Temple's bound for an excited level of Li₂HeH₂⁹⁺ as a pentagon

Nuclei 1–5, of charges 1, 2, 1, 3, 3, are fixed in order around a regular pentagon of side 1.5 about the origin of the xy plane, with 1 on the x axis. An electron in ℝ³, at distances r₁, …, r₅ from them, has H = −½Δ − 1/r₁ − 2/r₂ − 1/r₃ − 3/r₄ − 3/r₅ in atomic units. We enclose the lowest level E that transforms like sin 5φ (φ is the azimuth) under C₂v, about the centroid, from a trial function's mean ⟨H⟩ and variance σ².

Bounds are rounded outwards (lower ones down, upper ones up), and gaps come from the printed numbers. Each basis's ⟨H⟩ and Eckart's numerator are rounded up, and ρ and Eckart's denominator down.

The point group C₂v makes the sites within {1,3} and {4,5} equivalent. The distances, which the sums use unrounded, are
site | to 1 | to 2 | to 3 | to 4 | to 5 | others' charge/distance, summed
1 | 0 | 1.5 | 2.43 | 2.43 | 1.5 | 4.98
2 | 1.5 | 0 | 1.5 | 2.43 | 2.43 | 3.81
4 | 2.43 | 2.43 | 1.5 | 0 | 1.5 | 3.90

All trial functions below have E's symmetry. If ρ is at most the next level of that symmetry, then ⟨(H−E)(H−ρ)⟩ ≥ 0, so E ≥ ⟨H⟩ − σ²/(ρ − ⟨H⟩) once ⟨H⟩ < ρ. Birman–Schwinger with N Sturmian shells on each of the 5 sites and a bounded tail certifies these floors under the first three such levels:
N | lowest | second | third | time
2 | −14.2 | −8.07 | −7.35 | 40 ms
4 | −9.80 | −5.30 | −4.37 | 40 ms
6 | −8.68 | −5.03 | −3.81 | 70 ms
8 | −8.36 | −4.97 | −3.68 | 0.2 s
12 | −8.19 | −4.94 | −3.63 | 1.5 s
14 | −8.160 | −4.931 | −3.613 | 4.2 s
So take ρ = −4.94.

As a first trial function u, add up
3e^(−rᵢ²) + 10e^(−5rᵢ²) + 7e^(−30rᵢ²) for i = 4, and its negative for i = 5.
With T = −½Δ and V = T − H, normalized u has ⟨T⟩ = 5.45, ⟨V⟩ = 13.46, ‖Tu‖² = 92.1, 2⟨Tu,Vu⟩ = 270.1 and ⟨V²⟩ = 264.0. So ⟨H⟩ is in [−8.02, −8.01] and σ² = ‖Hu‖² − ⟨H⟩² ≈ 92.1 − 270.1 + 264.0 − 64.2, from unrounded integrals, is at most 21.9, which gives E ≥ −8.02 − 21.9/3.07 ≥ −15.2.

Now give each site Gaussians with exponents 0.1×2.5ʲ, j = 0–32 for s, 0–16 for p, 0–7 for d and 2–5 for f, and keep their combinations of that symmetry; the interval integrals take 21 s. Temple uses the Ritz vector, and Lehmann's bound is Temple's maximized over the basis, which grows in j or in angular momentum, whichever gives the smaller σ². The split is the percentage of σ² within 0.04 of a site, from 0.04 to 0.4, and beyond 0.4 (uncertified).
basis | size | ⟨H⟩ | σ² ≤ | split | Temple | Lehmann | its gap/(−E)
s, j≤4 | 10 | −7.685 | 24.9 | 42/52/6 | −16.76 | −12.04 | 54%
s, j≤7 | 16 | −8.073 | 16.2 | 88/11/1 | −13.25 | −10.70 | 32%
s, j≤11 | 24 | −8.084 | 3.25 | 96/1/3 | −9.12 | −8.93 | 10%
s, j≤16 | 34 | −8.084 | 0.436 | 76/4/20 | −8.23 | −8.22 | 1.7%
s, j≤21 | 44 | −8.0848 | 0.140 | 25/13/62 | −8.130 | −8.125 | 0.50%
sp, j≤21 | 129 | −8.1014 | 0.0378 | 88/1/11 | −8.114 | −8.114 | 0.16%
sp, j≤26 | 139 | −8.10146 | 0.00801 | 43/5/52 | −8.1040 | −8.1037 | 0.028%
spd, j≤26 | 195 | −8.10180 | 0.00393 | 86/2/12 | −8.1031 | −8.1031 | 0.016%
spd, j≤32 | 207 | −8.101805 | 0.000796 | 29/10/61 | −8.10206 | −8.10204 | 0.0029%
spdf, j≤32 | 247 | −8.101819 | 0.000490 | 46/11/43 | −8.10198 | −8.10197 | 0.0019%
In the last row Temple's bound is 0.000490/3.16 ≈ 0.00016 under ⟨H⟩, and beats the Sturmian floor −8.160.

Raising the top exponent from 2384 to 232831 divides σ² by 7.5 and lifts Temple's bound by 0.89, while the unrounded ⟨H⟩ moves by 5×10⁻⁵. A missing cusp costs variance in proportion to (charge × ψ)² at the site. The best ψ has |ψ| = 0.054 at {1,3}, |ψ| < 0.0001 at {2} and |ψ| = 2.2 at {4,5}, which, counting every site, predicts shares of <1%, <1% and 100%; within 0.04 of the sites, the row s, j≤11 has <1%, <1% and 100%. In the row s, j≤4, Lehmann's vector cuts Temple's error, measured from −8.101819, 2.2-fold although only 42% of it is the wanted state; 45% is the last row's second Ritz state, at −4.92.

Leaving out some of the 247 functions moves the two unrounded bounds as follows:
left out | ⟨H⟩ rises by | Lehmann falls by
j>11 | 4.9×10⁻⁵ | 0.31
exponents up to 0.25 | 4.2×10⁻⁷ | 2.5×10⁻⁶
p | 0.0035 | 0.0083
d | 0.00030 | 0.00060
f | 1.4×10⁻⁵ | 6.8×10⁻⁵
those on {1,3} | 0.00042 | 0.00029
those on {2} | 8.6×10⁻⁷ | 3.6×10⁻⁶
those on {4,5} | 1.7 | 1.2

With ρ = −8.07 from N = 2, Temple's last gap would be 0.015 in place of 0.00016. Lehmann's method with two levels under ρ = −3.62 gives E ≥ −8.10193. Its floor for the second level of this symmetry, with the second Ritz value, puts that level in [−4.92157, −4.92138], which is [3.18024, 3.18055] above E. By Eckart's inequality, at most (⟨H⟩ − E)/(ρ − E) ≤ 0.00012/3.16 ≤ 3.8×10⁻⁵ of the last Ritz vector's squared norm lies outside the true state. Altogether −8.10193 ≤ E ≤ −8.101819.